Boundary terms in a cluster bound for the Hubbard model with exchange on the diamond chain at n = 1

Spin-½ electrons move on an infinite one-dimensional lattice with sites A, B and C in each cell. Each cell's bonds, with the far end's cell offset in brackets, are A–B, A–C, B–A(1), C–A(1). Coordination numbers are 4 for A, and 2 for B and C.

  H = Σ_bonds [−t T_ij + J S_i·S_j] + Σ_sites (U/2) q_i²,

with T_ij = Σ_σ (c†_iσ c_jσ + h.c.), q_i = n_i − 1 and S_i the spin at i. Here t = 1, J = 1 and U = 3. There is n = 1 electron per site, and e is the ground-state energy per site.

Take the cluster A0 B0 C0 A1 B1 C1, with sites numbered 1 to 6 in that order. Sites are named by position, so B1 is site B of cell 1. Which equalities between the means of equivalent operators raise its lower bound on e most, starting from equal weights?

Bounds are rounded outwards (lower ones down, upper ones up). Gaps and percentages come from the printed numbers.

Averaging a ground state over the lattice's symmetries keeps its energy and gives equivalent terms equal means. The equivalent sites are B ~ C. So if a cluster operator h has the same total coefficient, for each type of term, as one cell of H, then 3e = ⟨h⟩, which is at least the lowest level λ of h over all sectors of particle number and Sᶻ. Particle–hole symmetry makes a chemical potential unnecessary. A cluster's means refer to the lowest state of h, or to a mixture if there are several. The cluster has the bonds 12 13 24 34 45 46. Equal weights give
  h = −(2/3)(T_12 + T_13 + T_24 + T_34 + T_45 + T_46) + 0.75(q_1² + q_2² + q_3² + q_4² + q_5² + q_6²) + (2/3)(S_1·S_2 + S_1·S_3 + S_2·S_4 + S_3·S_4 + S_4·S_5 + S_4·S_6),
and e ≥ −1.2407. The largest sector has 400 states. Some of the means that should agree are (uncertified)
  q_1² 0.215, q_4² 0.263;
  q_2² 0.160, q_5² 0.116;
  T_12 1.003, T_24 0.566, T_45 0.955;
  S_1·S_2 −0.362, S_2·S_4 −0.189, S_4·S_5 −0.296.

Upper bounds come from trial states. Uncorrelated sites, filled at random so as to minimize just the on-site terms, have energy 0. A Hartree–Fock state (local spins up to 0.41, a net spin of 0.17 per site) gives e ≤ −0.9095. Matrix-product states of bond dimension 16 and 40 give e ≤ −1.0342 and −1.0345, the last with Sᶻ = 1/2 per cell. A gap is the distance from a lower bound to −1.0345, relative to the energy 1.0345 gained over the uncorrelated sites.

If operators F and G are equivalent in the lattice, a multiple of F − G may be added to h, and the best one forces ⟨F⟩ = ⟨G⟩. Below, operators are averaged over the permutations generated by (5 6) and (2 3). We write Y_ij = Σ_σ (c†_iσ c_jσ + h.c.)(n_i,−σ − n_j,−σ)² and S_ij = ½ c†_i σ c_j + h.c. (σ being the Pauli matrices). For the five types of operator whose means disagree most, among simple ones on up to three orbitals, imposing just the most violated relation gives
  Y_12 − Y_24, with mean 0.464: e ≥ −1.2038;
  T_12 − T_24, with mean 0.437: e ≥ −1.2151;
  S_4·S_23 − S_4·S_56, with mean 0.187: e ≥ −1.2271;
  S_2·S_4 − S_1·S_2, with mean 0.173: e ≥ −1.1852;
  q_4² T_12 − q_1² T_24, with mean 0.151: e ≥ −1.2062.
Each step below makes such trials and keeps the best, reoptimizing all coefficients. An arrow is a translation, and ~ another symmetry.
step | F | G | their sites | ⟨F⟩, ⟨G⟩ before | both after | lower bound | its rise as a share of the starting gap
1 | S_2·S_4 | S_1·S_2 | B0 A1 ~ A0 B0 | −0.189, −0.362 | −0.285 | −1.1852 | 27%
2 | Y_12 | Y_24 | A0 B0 ~ B0 A1 | 0.925, 0.539 | 0.716 | −1.1592 | 13%
3 | q_2² | q_5² | B0 → B1 | 0.166, 0.077 | 0.133 | −1.1363 | 11%
4 | S_4·S_5 | S_2·S_4 | A1 B1 ~ B0 A1 | −0.206, −0.284 | −0.245 | −1.1238 | 6.1%
5 | q_4² | q_1² | A1 → A0 | 0.274, 0.174 | 0.253 | −1.1139 | 4.8%
6 | S_4·S_23 | S_4·S_56 | A1 B0 C0 ~ A1 B1 C1 | −0.040, −0.110 | −0.067 | −1.1114 | 1.2%
7 | T_12 | T_24 | A0 B0 ~ B0 A1 | 0.798, 0.783 | 0.787 | −1.1109 | 0.2%
8 | S_1·S_23 | S_4·S_23 | A0 B0 C0 ~ A1 B0 C0 | −0.067, −0.076 | −0.073 | −1.1108 | 0.05%
9 | T_45 | T_12 | A1 B1 → A0 B0 | 0.793, 0.786 | 0.789 | −1.1107 | 0.05%

At step 3 the largest mismatch, 0.132 between Y_24 and Y_45, would have gained 0.0060, against 0.0229 for the one kept. Steps 2, 6 and 8 bring in operators that h did not contain. Rounded to three decimals, the final certificate adds to h
  1.603(S_2·S_4 − S_1·S_2) + 0.175(Y_12 − Y_24) + 1.515(q_2² − q_5²) + 0.936(S_4·S_5 − S_2·S_4) + 0.585(q_4² − q_1²) + 0.192(S_4·S_23 − S_4·S_56) + 0.467(T_12 − T_24) + 0.121(S_1·S_23 − S_4·S_23) + 0.074(T_45 − T_12).
With 0, 1, 2, … electrons the lowest levels are about 4.50, 1.59, −1.32, −2.56, −3.00, −3.17, −3.332, −3.17, −3.00, −2.56, −1.32, 1.59, 4.50. The proved minimum gives e ≥ −3.3319/3 ≥ −1.1107.

Optimizing the weights of H's terms imposes 6 relations and gives −1.1130. Whole families, with P_ij = c†_i↑ c†_i↓ c_j↓ c_j↑ + h.c., X_ij = Σ_σ (c†_iσ c_jσ + h.c.)(n_i,−σ − ½) and R_kij = c†_k↑ c†_k↓ (c_i↓ c_j↑ + c_j↓ c_i↑) + h.c., add to that:
family | more relations | lower bound | share of that gap closed
+ q_i² q_j² | 3 | −1.1107 | 2.9%
+ S_k·S_ij | 5 | −1.1107 | 2.9%
+ q_k² S_i·S_j | 10 | −1.1108 | 2.8%
+ R_kij | 5 | −1.1108 | 2.8%
+ q_i q_j | 3 | −1.1108 | 2.8%
+ P_ij | 3 | −1.1108 | 2.8%
+ X_ij | 4 | −1.1108 | 2.8%
+ q_k T_ij | 5 | −1.1109 | 2.7%
+ Y_ij | 2 | −1.1109 | 2.7%
+ q_k² T_ij | 5 | −1.1118 | 1.5%
+ S_i·S_j | 1 | −1.1124 | 0.8%
+ the families on up to two orbitals together | 16 | −1.1106 | 3.1%
+ the families on up to three orbitals together | 46 | −1.1105 | 3.2%
The first eight families' largest mismatches at the optimized weights are q_5² q_6² 0.028 against q_2² q_3² 0.015; S_1·S_23 −0.042 against S_4·S_56 −0.111; q_5² S_4·S_6 −0.008 against q_2² S_1·S_3 −0.013; R_123 0.131 against R_456 0.118; q_2 q_3 −0.015 against q_5 q_6 −0.028; P_23 −0.015 against P_56 −0.028; X_23 0.132 against X_56 0.119; q_4 T_56 −0.118 against q_1 T_23 −0.131.
The last row took 0.3 s from a warm start, and the nine chosen relations reach 99.8% of its gain over their starting point.

The gap 0.0760 of the best bound splits among the terms of H by the difference of their uncertified means:
term | coefficient per site | mean in the bound | in the best trial state | part of the gap
q_i² on A | 0.5 | 0.2530 | 0.2134 | −0.0198
q_i² on B and C | 1 | 0.1473 | 0.1207 | −0.0266
T_ij | −4/3 | 0.7887 | 0.6820 | 0.1423
S_i·S_j | 4/3 | −0.2495 | −0.2645 | −0.0200
These approximate parts add up to 0.0759.

Result: −1.1105 ≤ e ≤ −1.0345, a gap of 7.3%. The lower bound comes from adding the families on up to three orbitals together, by a separate certificate that is not shown. The best mean-field energy found, −0.9095, is too high by 0.1250 to 0.2010.